Second-order bounds on the C4–C5 π bond order in CH₂CHCHCHCHCHCHO

C₇H₈O is the planar all-trans zigzag CH₂–CH–CH–CH–CH–CH–CH–O, numbered 1 to 8 in that order. Its chain bonds lie in the yz plane at ±30° to +y, with the even atoms towards +z, and all its angles are 120°. It has C1–C2 = 1.35, C2–C3 = 1.45, C3–C4 = 1.36, C4–C5 = 1.45, C5–C6 = 1.36, C6–C7 = 1.47, C7–O8 = 1.22 and C–H = 1.09 Å. Ĥ is the Coulomb Hamiltonian of 8 π electrons (50 more are frozen) in 8 orbitals: π₁² π₂² π₃² π₄² of Hartree–Fock (RHF) in cc-pVDZ, and the 4 virtual π combinations closest to the STO-3G space. Its rounded integrals define a finite-basis problem, not the continuum one. Energies are in Eh, with totals counted from E(RHF) = −344.563 Eh. The Fock levels are π₁ −0.529 (44% on O8), π₂ −0.477 (27% on C3), π₃ −0.404, π₄ −0.303, π₅ 0.129 (20% on C3), π₆ 0.242 (23% on C7), π₇ 0.342 and π₈ 0.404. Percentages are uncertified weights of orbitals on atoms and, below, of vectors in excitations i → a of the RHF determinant (only the largest are listed).

ψ is the lowest of 1764 ¹A′ states (in Cs), and A is the C4–C5 π bond order, ½(u†v + v†u) summed over spin, for their atomic p_x orbitals u and v. Operators are projected on these states. Atomic orbitals are the valence STO-3G functions, projected on the active orbitals and Löwdin-orthogonalized. Enclose ⟨A⟩ in ψ with a width quadratic in the error of the trial states φ: Ritz vectors in the Hartree–Fock determinant's Krylov spaces. A sharp floor under the second level may be used. Bounds are rounded outwards. Widths are taken from the printed bounds; other table entries, intermediate steps and diagnostics use unrounded values.

As exceptions, shares of the width and ratios quoted in the text come from the printed numbers. The bound s on the sine of φ's angle to ψ is rounded up.

The one-electron matrix of A has the rounded eigenvalues −0.5, 0 (×6), 0.5. Filling the unrounded ones from either end with 4 pairs gives A₋ = −1 ≤ A ≤ A₊ = 1. The second ¹A′ level (22% π₄² → π₅²), rounded down, is β = 0.171. A verified Cholesky factorization of Ĥ − β plus a rank-one term proves that only ψ lies below it (this step needs the whole matrix, and is not timed below). Let E and a be the means in φ, r = (Ĥ − E)φ, σ = ‖r‖ and f = (A − a)φ. By Temple and Eckart, the sine of φ's angle to ψ is at most s = σ/√(σ² + (β − E)²).

For x ⊥ φ, subtracting [Ĥ, |x⟩⟨φ| − |φ⟩⟨x|] from A leaves ⟨A⟩ unchanged since ψ is an eigenstate (the hypervirial theorem). In φ, the mean becomes a′ = a − 2⟨r, x⟩ and the spread ρ = ‖f − Kx‖, where K is Ĥ − E projected off φ. Splitting ψ along and across φ then puts ⟨A⟩ between a′ ∓ 2sρ + s²(A∓ − a′ ∓ 2σ‖x‖), and solving Kx ≈ f removes the term linear in s.

Krylov 8 has E = −0.1031 and σ = 0.004512, so s = 0.004512/√(0.004512² + 0.2741²) ≈ 0.0165. It has a = 0.335130, ‖f‖ = 0.5041 and ⟨r, f⟩ = −0.000397. On f, K has mean 0.46764 and root mean square 0.51642, so the best multiple is x = (0.46764/0.51642²) f = 1.75 f, with ρ = 0.5041×√(1 − (0.46764/0.51642)²) ≈ 0.214. With x minimizing ρ among m vectors f, Kf, …:
m | ms | ρ | ‖x‖ | a′ | 2sρ | lower | upper
0 | – | 0.504 | 0 | 0.335130 | 0.0166 | 0.318 | 0.352
1 | 28 | 0.214 | 0.884 | 0.336523 | 0.00704 | 0.329 | 0.344
2 | 89 | 0.107 | 1.18 | 0.337085 | 0.00354 | 0.3331 | 0.3409
4 | 180 | 0.0356 | 1.33 | 0.337409 | 0.00117 | 0.3358 | 0.3388
8 | 300 | 0.00520 | 1.36 | 0.337502 | 0.000171 | 0.33696 | 0.33786
16 | 480 | 8.12×10⁻⁵ | 1.36 | 0.337523 | 2.67×10⁻⁶ | 0.33715 | 0.33771

At m = 16 the bounds are 0.337523 − 2.67×10⁻⁶ − 0.000271×(1.338 + 0.012) and 0.337523 + 2.67×10⁻⁶ + 0.000271×(0.662 + 0.012). The two terms in ρ are then 0.95% of the width, against 98% at m = 0. The last x is 16% π₂ → π₅, 15% π₄ → π₆ and 13% π₄ → π₈, and its largest contributions to a′ − a are 0.0010 (π₃ → π₅), 0.00098 (π₄ → π₆) and −0.00040 (π₄ → π₅).

Diagonalization gives 0.3375312, from which these errors are counted. Each row uses the first m within 15% of its best width, and the last column divides its width by 0.0187, the distance from RHF's 0.3562 to the uncertified true 0.3375 (A₋ or A₊ marks a bound no better than that):
φ | dimension | σ | s | error of a | of the last a′ | width at m = 0 | m used | lower | upper | relative width
RHF | 1 | 0.278 | 0.852 | 0.019 | 0.00043 | 2.0 | 0 | A₋ | A₊ | 110
Krylov 2 | 2 | 0.123 | 0.431 | 0.0075 | −0.0028 | 1.3 | 4 | −0.02 | 0.56 | 31
Krylov 4 | 4 | 0.0343 | 0.125 | −0.0016 | −0.00057 | 0.29 | 8 | 0.313 | 0.350 | 2.0
Krylov 6 | 6 | 0.0116 | 0.0424 | −0.0034 | −6.0×10⁻⁵ | 0.089 | 16 | 0.3350 | 0.3388 | 0.20
Krylov 8 | 8 | 0.00451 | 0.0165 | −0.0024 | −8.1×10⁻⁶ | 0.034 | 16 | 0.33715 | 0.33771 | 0.030
Krylov 12 | 12 | 0.000583 | 0.00213 | −0.00033 | −4.5×10⁻⁸ | 0.0044 | 16 | 0.3375247 | 0.3375344 | 0.00052

For RHF the commutator gains less than 15%. From Krylov 2 to Krylov 12, s falls 200-fold, the plain width 300-fold and the corrected one 60000-fold. The RHF value, 0.35619675, is first excluded by Krylov 4, and Krylov 12 proves that correlation in this space lowers ⟨A⟩ by 0.0186623 to 0.0186721. Of the uncertified shift, −0.0187, changes of occupation (chiefly π₁ −0.057, π₃ −0.072, π₄ −0.107, π₅ +0.118 and π₆ +0.076) supply −0.0074. The other −0.0113 is off-diagonal, A_pq times the density matrix, with its largest terms from π₄–π₆ (2×0.124×(−0.0265) ≈ −0.0066), π₄–π₅ (2×0.0602×(−0.0497) ≈ −0.0060) and π₂–π₅ (2×0.156×0.0117 ≈ 0.0037).

Changing C2–C3 from 1.45 Å, with new orbitals, Krylov 12 gives:
C2–C3 | RHF | range | s | m | ρ | a′ | lower | upper
1.30 Å | 0.368 | [−1, 1] | 0.0035 | 16 | 9.4×10⁻⁵ | 0.348606 | 0.348589 | 0.348615
1.60 Å | 0.349 | [−1, 1] | 0.0016 | 16 | 3.8×10⁻⁵ | 0.3314205 | 0.3314172 | 0.3314223
1.70 Å | 0.346 | [−1, 1] | 0.0014 | 16 | 3.0×10⁻⁵ | 0.3289984 | 0.3289958 | 0.3289998

So ⟨A⟩ falls at each step from 1.30 Å to 1.70 Å.